A two-dimensional donor in a disc with a harmonic potential: hypervirial bounds

In effective atomic units, H = −½∇² − 1/r + 0.03125r² acts in the 2D continuum region r < 2, with ψ = 0 at r = 2. States go as e^(imφ). Use moments of the density to locate E, the lowest level with m = −3, and its force on the wall at r = R = 2, meaning −∂E/∂R at fixed potential. Levels are counted within that sector.

Bounds, including intermediate ones, are rounded outwards (lower ones down, upper ones up), and the e at which the search starts is rounded down. Gaps come from the printed numbers.

With r = 2x and e = 8E, u = √r × (radial function) obeys −u″ + Qu = eu, where Q = (35/4)/x² − 4/x + x². Let ∫u² dx = 1 and w = u′(1)². For g(0) = 0, the commutator with g∂ + ∂g gives ⟨Dg⟩ = g(1)w, where Dg = ½g‴ + 2(e − Q)g′ − Q′g. So
  g = x: w = 2e + 4⟨1/x⟩ − 4⟨x²⟩
  g = x²: w = 4e⟨x⟩ − (35/2)⟨1/x⟩ + 12 − 6⟨x³⟩
  g = x³: w = 6e⟨x²⟩ − 32 + 20⟨x⟩ − 8⟨x⁴⟩
  g = x⁴: w = 8e⟨x³⟩ − (81/2)⟨x⟩ + 28⟨x²⟩ − 10⟨x⁵⟩
  g = x⁵: w = 10e⟨x⁴⟩ − 40⟨x²⟩ + 36⟨x³⟩ − 12⟨x⁶⟩
  g = x⁶: w = 12e⟨x⁵⟩ − (55/2)⟨x³⟩ + 44⟨x⁴⟩ − 14⟨x⁷⟩
  g = x⁷: w = 14e⟨x⁶⟩ + 52⟨x⁵⟩ − 16⟨x⁸⟩
  g = x⁸: w = 16e⟨x⁷⟩ + (91/2)⟨x⁵⟩ + 60⟨x⁶⟩ − 18⟨x⁹⟩
If Dg > 0 inside and g(1) ≤ 0, the two sides have opposite signs, so no level has that e. Dg is linear in e, so checking two energies excludes all between. The windows below are placed knowing the levels, from local-energy bounds.

The term 0.03125r² is at least 0. Removing the wall at r = 2 lowers every level, to the Coulomb level n = 3 + 1/2 = 7/2, so E ≥ −1²/(2·3.5²) ≥ −0.04082. The search therefore starts at e = −1.

g = 4x − 9x² + 5x³ has g(1) = 0 and
  x·Dg = e(8x − 36x² + 30x³) + 347/2 − 268x + 100x² − 16x³ + 54x⁴ − 40x⁵.
At e = −1 that is 347/2 − 276x + 136x² − 46x³ + 54x⁴ − 40x⁵, whose coefficients of x^j(1 − x)^(5 − j) are 347/2, 1183/2, 767, 441, 267/2, 3/2.
At e = 16 that is 347/2 − 140x − 476x² + 464x³ + 54x⁴ − 40x⁵, which stays above 3.3 on 0 < x < 1, coming closest near x = 0.79.
This excludes −1 ≤ e ≤ 16.

g = x − 4x³ + 3x⁴ has g(1) = 0 and
  x·Dg = e(2x − 24x³ + 24x⁴) + 4 + 128x − (403/2)x² + 80x³ + 32x⁵ − 30x⁶.
At e = 16 that is 4 + 160x − (403/2)x² − 304x³ + 384x⁴ + 32x⁵ − 30x⁶, which stays above 3.9 on 0 < x < 1, coming closest near x = 0.
At e = 21 that is 4 + 170x − (403/2)x² − 424x³ + 504x⁴ + 32x⁵ − 30x⁶, which stays above 0.94 on 0 < x < 1, coming closest near x = 0.74.
This excludes 16 ≤ e ≤ 21.

g = x − 8x² + 30x³ − 53x⁴ + 42x⁵ − 12x⁶ has g(1) = 0 and
  x·Dg = e(2x − 32x² + 180x³ − 424x⁴ + 420x⁵ − 144x⁶) + 144 − 1056x + (5493/2)x² − 3168x³ + 1890x⁴ − 768x⁵ + 530x⁶ − 504x⁷ + 168x⁸.
At e = 21 that is 144 − 1014x + (4149/2)x² + 612x³ − 7014x⁴ + 8052x⁵ − 2494x⁶ − 504x⁷ + 168x⁸, which stays above 1.3 on 0 < x < 1, coming closest near x = 0.38.
At e = 27 that is 144 − 1002x + (3765/2)x² + 1692x³ − 9558x⁴ + 10572x⁵ − 3358x⁶ − 504x⁷ + 168x⁸, which stays above 0.38 on 0 < x < 1, coming closest near x = 0.68.
This excludes 21 ≤ e ≤ 27.

g = 3x − 43x² + 265x³ − 875x⁴ + 1628x⁵ − 1698x⁶ + 924x⁷ − 204x⁸ has g(1) = 0 and
  x·Dg = e(6x − 172x² + 1590x³ − 7000x⁴ + 16280x⁵ − 20376x⁶ + 12936x⁷ − 3264x⁸) + 1529/2 − 8996x + (81475/2)x² − 89632x³ + 105561x⁴ − 76832x⁵ + 47516x⁶ − 31776x⁷ + 23772x⁸ − 14784x⁹ + 3672x¹⁰.
At e = 48 that is 1529/2 − 8708x + (64963/2)x² − 13312x³ − 230439x⁴ + 704608x⁵ − 930532x⁶ + 589152x⁷ − 132900x⁸ − 14784x⁹ + 3672x¹⁰, which stays above 1.2 on 0 < x < 1, coming closest near x = 0.56.
At e = 59 that is 1529/2 − 8642x + (61179/2)x² + 4178x³ − 307439x⁴ + 883688x⁵ − 1154668x⁶ + 731448x⁷ − 168804x⁸ − 14784x⁹ + 3672x¹⁰, which stays above 1.3 on 0 < x < 1, coming closest near x = 0.48.
This excludes 48 ≤ e ≤ 59.

Local-energy bounds show that the lowest level is the only one between e = 27 and 48, with the next Δ ≈ 53.0 higher. For each degree of g, linear programs extend chains of excluded windows inwards from those two values until the steps become small, each aimed part of the way to the known level and checked exactly. On what is left, any g with g(1) = 1 puts w between the extremes of Dg.
degree | new windows | e ≥ | e ≤ | gap/Δ | w ≥ | w ≤ | seconds
4 | 0 | 27 | 48 | 0.40 | 58 | 102 | 0.06
6 | 3 | 29 | 48 | 0.36 | 64 | 102 | 0.1
8 | 11 | 33.2 | 36.3 | 0.058 | 70.9 | 77.2 | 0.3
10 | 14 | 34.72 | 35.10 | 0.0072 | 73.99 | 74.77 | 0.5
12 | 14 | 34.828 | 34.860 | 6.0e-4 | 74.205 | 74.269 | 0.6
14 | 16 | 34.8482 | 34.8502 | 3.8e-5 | 74.2463 | 74.2501 | 0.9
The best of these give 4.35602 ≤ E ≤ 4.35628, and the force w/(2R³) = w/16 lies between 4.64039 and 4.64064.

The eigenfunction has e ≈ 34.85, ⟨1/x⟩ ≈ 1.591, ⟨x⟩ ≈ 0.6603 and ⟨x²⟩ ≈ 0.4540 (uncertified), so the first relation reads w ≈ 69.70 + 6.36 − 1.82 ≈ 74.2.